Ising model on the Cairo pentagonal lattice, with J₁, J₂, J₄, Y and h

The infinite Cairo pentagonal lattice has sites (0,0), (4,4) of type A and (1,−3), (−3,−1), (3,1), (−1,3) of type B, repeated with periods (8,0) and (0,8), with metric R² = x² + y². Each site has a spin σ = ±1, and H = Σ J σᵢσⱼ + Σ Y σᵢσⱼσₖσₗ − Σ h σᵢ, counting each pair once, with couplings labelled by symmetry class. Y acts on every image of the 4-site cluster (0,0), (3,1), (−1,3), (1,5) (4/3 per site).

class | R² | example | pairs per site
1 | 8 | (5,−1) to (3,1), B–B | 1/3
2 | 10 | (0,0) to (3,1), A–B | 4/3
4 | 26 | (0,0) to (1,5), A–B | 4/3

Bound the ground-state energy per site, E₀, for (J₁, J₂, J₄, Y, h) = (6, 2, 1, −1, 8), (4, −1, 1, 1, 1) and (20, 10, 22, −9, 1).

With spatial averages M = ⟨σ⟩, C = ⟨σᵢσⱼ⟩ and U = ⟨σᵢσⱼσₖσₗ⟩, the energy per site is E = (1/3)J₁C₁ + (4/3)J₂C₂ + (4/3)J₄C₄ + (4/3)YU − (1/3)hM_A − (2/3)hM_B. An inequality that holds in every state of a small cluster can be averaged over all the cluster's symmetry images. That makes it a linear constraint on these moments in any configuration, periodic or not. Below, a, b, c, … are the values on a cluster's sites, in order, and brackets give the classes of their pairs. Each step adds a constraint that the last optimum violates, and minimizes E again. The steps were picked from a wider search, with the final certificate known.

For (6, 2, 1, −1, 8), E = −(8/3)M_A − (16/3)M_B + 2C₁ + (8/3)C₂ + (4/3)C₄ − (4/3)U. Term by term, E ≥ −46/3 at the moments (M_A, M_B, C₁, C₂, C₄, U) = (1, 1, −1, −1, −1, 1).
On the pair a (0,0), b (3,1) [types AB; in class 2], L₁ = ⟨(1−a)(1−b)⟩ = 1 − M_A − M_B + C₂ ≥ 0. It was −2 at the last optimum; now linear programming gives E ≥ −10 at (1, 1, −1, 1, −1, 1).
On (5,−1), (3,1) [types BB; in class 1], L₂ = ⟨(1−a)(1−b)⟩ = 1 − 2M_B + C₁ ≥ 0. It was −2; now E ≥ −22/3 at (1, 0, −1, 0, −1, 1).
On (0,0), (1,5) [types AB; in class 4], L₃ = ⟨(1−a)(1−b)⟩ = 1 − M_A − M_B + C₄ ≥ 0. It was −1, but (0, 0, −1, −1, −1, 1) still reaches −22/3.
On the triangle a (5,−1), b (0,0), c (3,1) [types BAB; ac in class 1; bc in 2; ab in 4], ⟨(a+b+c)²⟩ = 3 + 2C₁ + 2C₂ + 2C₄ ≥ 1, as the sum is odd, so L₄ = 1 + C₁ + C₂ + C₄ ≥ 0. It was −2; now E ≥ −6 at (1, 0, −1, 0, 0, 1).
On a (0,0), b (3,1), c (−1,3), d (1,5) [types ABBB], add these lines, whose means follow the arrows:
  −a → −M_A
  −(b + c + d) → −3M_B
  cd → C₁
  ac → C₂
  ad → C₄
  −abcd → −U
Over 2⁴ states the least sum is −2, so L₅ = 2 − M_A − 3M_B + C₁ + C₂ + C₄ − U ≥ 0. It was −1; now E ≥ −14/3 at (1, 0, −1, 0, 0, 0).
The certificate is E + 14/3 = (4/3)L₁ + (4/3)L₅ + (2/3)(1 + C₁), in which no term is negative. From above, a search of periodic cells suggests σ = −1 only at (5,−1), (0,0), (−5,1), (7,3), (1,5), with periods (8,8), (8,−8) (12-site cell). Per cell 4 of 4, 12 of 16 and 4 of 16 pairs are antiparallel, and the moments are (1/2, 0, −1, −1/2, 1/2, 1/2), so E₀ = −14/3.
Relative to the ordering energy (a uniformly random configuration’s energy minus this one’s), 14/3, the gap went 229%, 114%, 57%, 57%, 29%, 0, and dropping one constraint reopens it to 29% (L₁) or 29% (L₅). The simpler choice of σ = −1 on type A and σ = +1 on type B has moments (−1, 1, 1, −1, −1, −1), so the certificate's nonzero term is 1 + C₁ = 2, and it lies (2/3)·2 = 4/3 above the lower bound.

For (4, −1, 1, 1, 1), E = −(1/3)M_A − (2/3)M_B + (4/3)C₁ − (4/3)C₂ + (4/3)C₄ + (4/3)U. With L₁ to L₅, E ≥ −16/3 at (0, 0, −1, 1, −1, −1).
On a (0,0), b (−1,3), c (4,4), d (5,−1) [types ABAB; ab in 2; bc, cd, da in 4], one of a = b, b ≠ c, c ≠ d, d ≠ a must fail. Their failure rates obey (1 − C₂)/2 + 3(1 + C₄)/2 ≥ 1, or L₆ = 2 − C₂ + 3C₄ ≥ 0. It was −2; now E ≥ −14/3 at (2/3, 0, −1, 1, −1/3, −1).
On the sites of L₁, L₇ = ⟨(1−a)(1+b)⟩ = 1 − M_A + M_B − C₂ ≥ 0. It was −2/3; now E ≥ −40/9 at (0, 0, −1, 1, −1/3, −1).
On a (4,4), b (3,1), c (0,0), d (−1,3) [types ABAB; ab, bc, cd in 2; da in 4], one of a = b, b = c, c = d, d ≠ a must fail. Their failure rates obey 3(1 − C₂)/2 + (1 + C₄)/2 ≥ 1, or L₈ = 2 − 3C₂ + C₄ ≥ 0. It was −4/3; now E ≥ −25/6 at (1/2, 0, −1, 1/2, −1/2, −1).
On the sites of L₅, add:
  cd → C₁
  ab → C₂
  abcd → U
Over 2⁴ states the least sum is −1, so L₉ = 1 + C₁ + C₂ + U ≥ 0. It was −1/2; now E ≥ −43/12 at (1/4, 1/4, −1/2, 1/2, −1/2, −1).
On a (0,0), b (3,1), c (−1,3), d (4,4), e (1,5) [types ABBAB], add:
  −2ce → −2C₁
  −(ab + ac + bd + de) → −4C₂
  ae + cd → 2C₄
  abce + bcde → 2U
Over 2⁵ states the least sum is −2, so L₁₀ = 1 − C₁ − 2C₂ + C₄ + U ≥ 0. It was −1; now E ≥ −7/2 at (1/2, 0, −1, 1/2, −1/2, −1/2).
The certificate is E + 7/2 = (1/2)L₂ + (5/24)L₆ + (1/3)L₇ + (11/24)L₈ + (13/12)L₉ + (1/4)L₁₀. Take σ = −1 only at (1,−3), (−3,−1), (0,0), (3,1), (−1,3), with periods (8,8), (8,−8) (12-site cell). Per cell 4 of 4, 4 of 16 and 12 of 16 pairs are antiparallel, which matches the optimum, so E₀ = −7/2.
Relative to the ordering energy, 7/2, the gap went 52%, 33%, 27%, 19%, 2.4%, 0, and dropping one constraint reopens it to 4.8% (L₂), 7.9% (L₉) or 2.4% (L₁₀). Dropping just L₆, L₇ or L₈ costs nothing. For general couplings the multipliers are h/2 on L₂, (4J₂ + 12J₄ − 4Y + h)/24 on L₆, h/3 on L₇, (4J₁ − 12J₂ − 4J₄ − 4Y − 9h)/24 on L₈, (2J₁ + 8Y − 3h)/12 on L₉ and (8Y + 3h − 2J₁)/12 on L₁₀. Varying h alone, the proof holds for 0 ≤ h ≤ 20/9.

For (20, 10, 22, −9, 1), E = −(1/3)M_A − (2/3)M_B + (20/3)C₁ + (40/3)C₂ + (88/3)C₄ − 12U. With L₁ to L₁₀, E ≥ −48 at (0, 0, 1, −1, −1, 1).
On the sites of L₅, add:
  −cd → −C₁
  ab → C₂
  −abcd → −U
Over 2⁴ states the least sum is −1, so L₁₁ = 1 − C₁ + C₂ − U ≥ 0. It was −2; now E ≥ −251/7 at (3/7, −1/7, −1/7, −1/7, −5/7, 1).
On the sites of L₁₀, add:
  −2ce → −2C₁
  ab + bd − (ac + de) → 0, in class 2
  ae + cd → 2C₄
  −(abce + bcde) → −2U
Over 2⁵ states the least sum is −2, so L₁₂ = 1 − C₁ + C₄ − U ≥ 0. It was −4/7; now E ≥ −31 at (3/5, −1/5, −3/5, 1/5, −3/5, 1).
On the sites of L₅, add:
  cd → C₁
  −ab → −C₂
  −abcd → −U
Over 2⁴ states the least sum is −1, so L₁₃ = 1 + C₁ − C₂ − U ≥ 0. It was −4/5; now E ≥ −269/9 at (1/3, 0, −1/3, 0, −2/3, 2/3).
On a (5,−1), b (0,0), c (3,1), d (−1,3), e (4,4), f (1,5) [types BABBAB], add:
  −2(b + e) → −4M_A
  −2(a + c + d + f) → −8M_B
  2(ac + df) → 4C₁
  bc + ce → 2C₂
  2(ab + ae + bf + de) → 8C₄
  −(bcdf + cdef) → −2U
Over 2⁶ states the least sum is −8, so L₁₄ = 4 − 2M_A − 4M_B + 2C₁ + C₂ + 4C₄ − U ≥ 0. It was −2/3; now E ≥ −268/9 at (2/3, −1/3, −1/3, 0, −2/3, 2/3).
The certificate is E + 268/9 = (139/9)L₄ + (11/12)L₆ + (377/36)L₁₂ + (49/36)L₁₃ + (1/6)L₁₄. Take σ = −1 only where y ≡ 0, 3, 4, 7, 11, 13, 17, 20, 21 mod 24 (18-site cell). Per cell 4 of 6, 12 of 24 and 20 of 24 pairs are antiparallel, and the moments are (0, 0, −1/3, 0, −2/3, 2/3), so E₀ = −268/9.
Relative to the ordering energy, 268/9, the gap went 61%, 20%, 4.1%, 0.37%, 0, and dropping one constraint reopens it to 104% (L₄), 4.1% (L₆), 20% (L₁₂), 3.7% (L₁₃) or 0.37% (L₁₄). The simpler choice of σ = −1 on type A and σ = +1 on type B has moments (−1, 1, 1, −1, −1, −1), so the certificate's nonzero term is L₁₃ = 4, and it lies (49/36)·4 = 49/9 above the lower bound.

The searches whose results were kept took 0.7 s.